Is (π⁺, μ⁺, μ⁻) bound?

With rounded mass ratios and Coulomb forces alone, (π⁺, μ⁺, μ⁻) has masses 4/3, 1 and 1 and charges 1, 1 and −1. In the 3D continuum (ħ = 1),
H = 3p₁²/8 + p₂²/2 + p₃²/2 + 1/r₁₂ − 1/r₁₃ − 1/r₂₃.
E is the bottom of the spectrum at zero total momentum, with no exchange symmetry imposed.

Final and intermediate bounds are rounded outwards (lower ones down, upper ones up), with their coefficients rounded in the safe direction and the limit on ε down. Percentages come from the printed numbers.

1. The threshold. The atom 13 has reduced mass 4/7 and energy −2/7 and the atom 23 has reduced mass 1/2 and energy −1/4, so binding means E < −2/7 ≈ −0.28571.

2. One exponential. Any state's mean energy bounds E from above. Put r₁₂ = x + y, r₁₃ = x + z, r₂₃ = y + z, with volume r₁₂r₁₃r₂₃ dx dy dz. For the weight exp(−αx − βy − γz), let Π = αβγ. In units of 1/Π³, the overlap (the integral of 1) is 2(α + β + γ)(αβ + αγ + βγ) − 4Π, and the integral of 1/r₁₂ is 2α²β² + (α + β + γ)Π. By parts, ψ = e^(−F) has ⟨p²⟩ = ⟨∇²F⟩/2. Between two exponentials with exponents a, b and a′, b′ at a particle, its p² gives (a + b)(a′ + b′) − (ab′ + a′b)(1 − cos θ), with θ the angle there, and the integral of 1 − cos θ₁ is 4α²(β + γ). Take ψ = exp(−13r₁₃/2 − r₂₃/2).
ψ² has (α, β, γ) = (13, 1, 14), Π = 182 and overlap 2·28·209 − 4·182 = 10976. 1/r₁₂ gives 2·13² + 5096 = 5434, 1/r₁₃ gives 2·182² + 5096 = 71344 and 1/r₂₃ gives 2·14² + 5096 = 5488.
Then p₁² gives (13/2)·71344 = 463736, p₂² gives (1/2)·5488 = 2744 and p₃² gives (13/2)·71344 + (1/2)·5488 = 466480. The kinetic energy is (3/8)·463736 + (1/2)·2744 + (1/2)·466480 = 408513 and the net attraction is −5434 + 71344 + 5488 = 71398.
Multiplying the exponents by λ gives ⟨H⟩ ≤ 37.2188λ² − 6.50491λ. At λ ≈ 0.08739, E ≤ −6.50491²/(4·37.2188) ≤ −0.28422. That is 0.52% above −2/7.

3. Two exponentials. Take ψ = φ + χ, with φ = exp(r₁₂ − 5r₁₃ − 10r₂₃) and χ = exp(−10r₁₃ − r₂₃).
φ² has (α, β, γ) = (8, 18, 30), Π = 4320 and overlap 2·56·924 − 4·4320 = 86208. 1/r₁₂ gives 2·144² + 241920 = 283392, 1/r₁₃ gives 2·240² + 241920 = 357120 and 1/r₂₃ gives 2·540² + 241920 = 825120.
Then p₁² gives −283392 + 5·357120 = 1502208, p₂² gives −283392 + 10·825120 = 7967808 and p₃² gives 5·357120 + 10·825120 = 10036800. The kinetic energy is (3/8)·1502208 + (1/2)·7967808 + (1/2)·10036800 = 9565632 and the net attraction is −283392 + 357120 + 825120 = 898848.
φχ has (α, β, γ) = (14, 10, 26), Π = 3640 and overlap 2·50·764 − 4·3640 = 61840. 1/r₁₂ gives 2·140² + 182000 = 221200, 1/r₁₃ gives 2·364² + 182000 = 446992 and 1/r₂₃ gives 2·260² + 182000 = 317200. The three 1 − cos θ give 28224, 16000 and 64896.
Then p₁² gives 40·61840 + 10·28224 = 2755840, p₂² gives 9·61840 + 16000 = 572560 and p₃² gives 165·61840 − 105·64896 = 3389520. The kinetic energy is (3/8)·2755840 + (1/2)·572560 + (1/2)·3389520 = 3014480 and the net attraction is −221200 + 446992 + 317200 = 542992.
χ² has (α, β, γ) = (20, 2, 22), Π = 880 and overlap 2·44·524 − 4·880 = 42592. 1/r₁₂ gives 2·40² + 38720 = 41920, 1/r₁₃ gives 2·440² + 38720 = 425920 and 1/r₂₃ gives 2·44² + 38720 = 42592.
Then p₁² gives 10·425920 = 4259200, p₂² gives 42592 and p₃² gives 10·425920 + 42592 = 4301792. The kinetic energy is (3/8)·4259200 + (1/2)·42592 + (1/2)·4301792 = 3769392 and the net attraction is −41920 + 425920 + 42592 = 426592.
Relative to φ², the other two have the weights 2·(108/91)³ ≈ 3.3433134 and (54/11)³ ≈ 118.30503. The sums are about 5331806 for the norm, 465582000 for the kinetic energy and 53182220 for the attraction.
Multiplying the exponents by λ gives ⟨H⟩ ≤ 87.3217λ² − 9.97452λ. At λ ≈ 0.05711, E ≤ −9.97452²/(4·87.3217) ≤ −0.28484.

Result: E ≤ −2/7, the threshold itself. The trial states reach only −0.28484, so they fail to prove binding. A large basis reaches −0.28728 (uncertified).

Second case. With rounded mass ratios and Coulomb forces alone, (μ⁺, μ⁺, π⁻) has masses 1, 1 and 4/3 and charges 1, 1 and −1. In the 3D continuum (ħ = 1),
H = p₁²/2 + p₂²/2 + 3p₃²/8 + 1/r₁₂ − 1/r₁₃ − 1/r₂₃.

1. The threshold. The atom 13 has reduced mass 4/7 and energy −2/7, so binding means E < −2/7 ≈ −0.28571.

2. One exponential. Take ψ = exp(−r₁₃/2 − 6r₂₃).
ψ² has (α, β, γ) = (1, 12, 13), Π = 156 and overlap 2·26·181 − 4·156 = 8788. 1/r₁₂ gives 2·12² + 4056 = 4344, 1/r₁₃ gives 2·13² + 4056 = 4394 and 1/r₂₃ gives 2·156² + 4056 = 52728.
Then p₁² gives (1/2)·4394 = 2197, p₂² gives 6·52728 = 316368 and p₃² gives (1/2)·4394 + 6·52728 = 318565. The kinetic energy is (1/2)·2197 + (1/2)·316368 + (3/8)·318565 = 2229955/8 and the net attraction is −4344 + 4394 + 52728 = 52778.
Multiplying the exponents by λ gives ⟨H⟩ ≤ 31.7188λ² − 6.00568λ. At λ ≈ 0.09467, E ≤ −6.00568²/(4·31.7188) ≤ −0.28428. That is 0.50% above −2/7.

3. Two exponentials. Take ψ = φ + χ, with φ = exp(−4r₁₃ − r₂₃) and χ = exp(−r₁₃ − 4r₂₃).
φ² has (α, β, γ) = (8, 2, 10), Π = 160 and overlap 2·20·116 − 4·160 = 4000. 1/r₁₂ gives 2·16² + 3200 = 3712, 1/r₁₃ gives 2·80² + 3200 = 16000 and 1/r₂₃ gives 2·20² + 3200 = 4000.
Then p₁² gives 4·16000 = 64000, p₂² gives 4000 and p₃² gives 4·16000 + 4000 = 68000. The kinetic energy is (1/2)·64000 + (1/2)·4000 + (3/8)·68000 = 59500 and the net attraction is −3712 + 16000 + 4000 = 16288.
φχ has (α, β, γ) = (5, 5, 10), Π = 250 and overlap 2·20·125 − 4·250 = 4000. 1/r₁₂ gives 2·25² + 5000 = 6250, 1/r₁₃ gives 2·50² + 5000 = 10000 and 1/r₂₃ gives 2·50² + 5000 = 10000. The three 1 − cos θ give 1500, 1500 and 4000.
Then p₁² gives 4·4000 = 16000, p₂² gives 4·4000 = 16000 and p₃² gives 25·4000 − 17·4000 = 32000. The kinetic energy is (1/2)·16000 + (1/2)·16000 + (3/8)·32000 = 28000 and the net attraction is −6250 + 10000 + 10000 = 13750.
χ² mirrors φ², so φχ counts with the relative weight (16/25)³ = 0.262144. The sums are about 5048.58 for the norm, 66840.0 for the kinetic energy and 19892.5 for the attraction.
Multiplying the exponents by λ gives ⟨H⟩ ≤ 13.2394λ² − 3.94021λ. At λ ≈ 0.1488, E ≤ −3.94021²/(4·13.2394) ≤ −0.29316.

Result: E ≤ −0.29316. The system is bound by at least 0.29316 − 2/7 ≥ 0.00744, or about 2.6% of the atom's binding energy, which step 2's state missed. A large basis gives −0.29887 (uncertified), so the proof finds about 57% of the binding.
Step 3's state has ⟨1/r₁₂⟩ ≤ 0.158, ⟨1/r₁₃⟩ ≈ 0.372 and ⟨1/r₂₃⟩ ≈ 0.372. So it stays below −2/7 while the coefficient of 1/r₁₂ is under 1 + 0.00744/0.158 ≥ 1.047. Its symmetry also makes ⟨H⟩ the same for the inverse masses 1 ± ε, whose threshold is −(1/2)/(7/4 − ε). Since 7/4 − (1/2)/0.29316 > 0.044, those bind for all ε ≤ 0.044.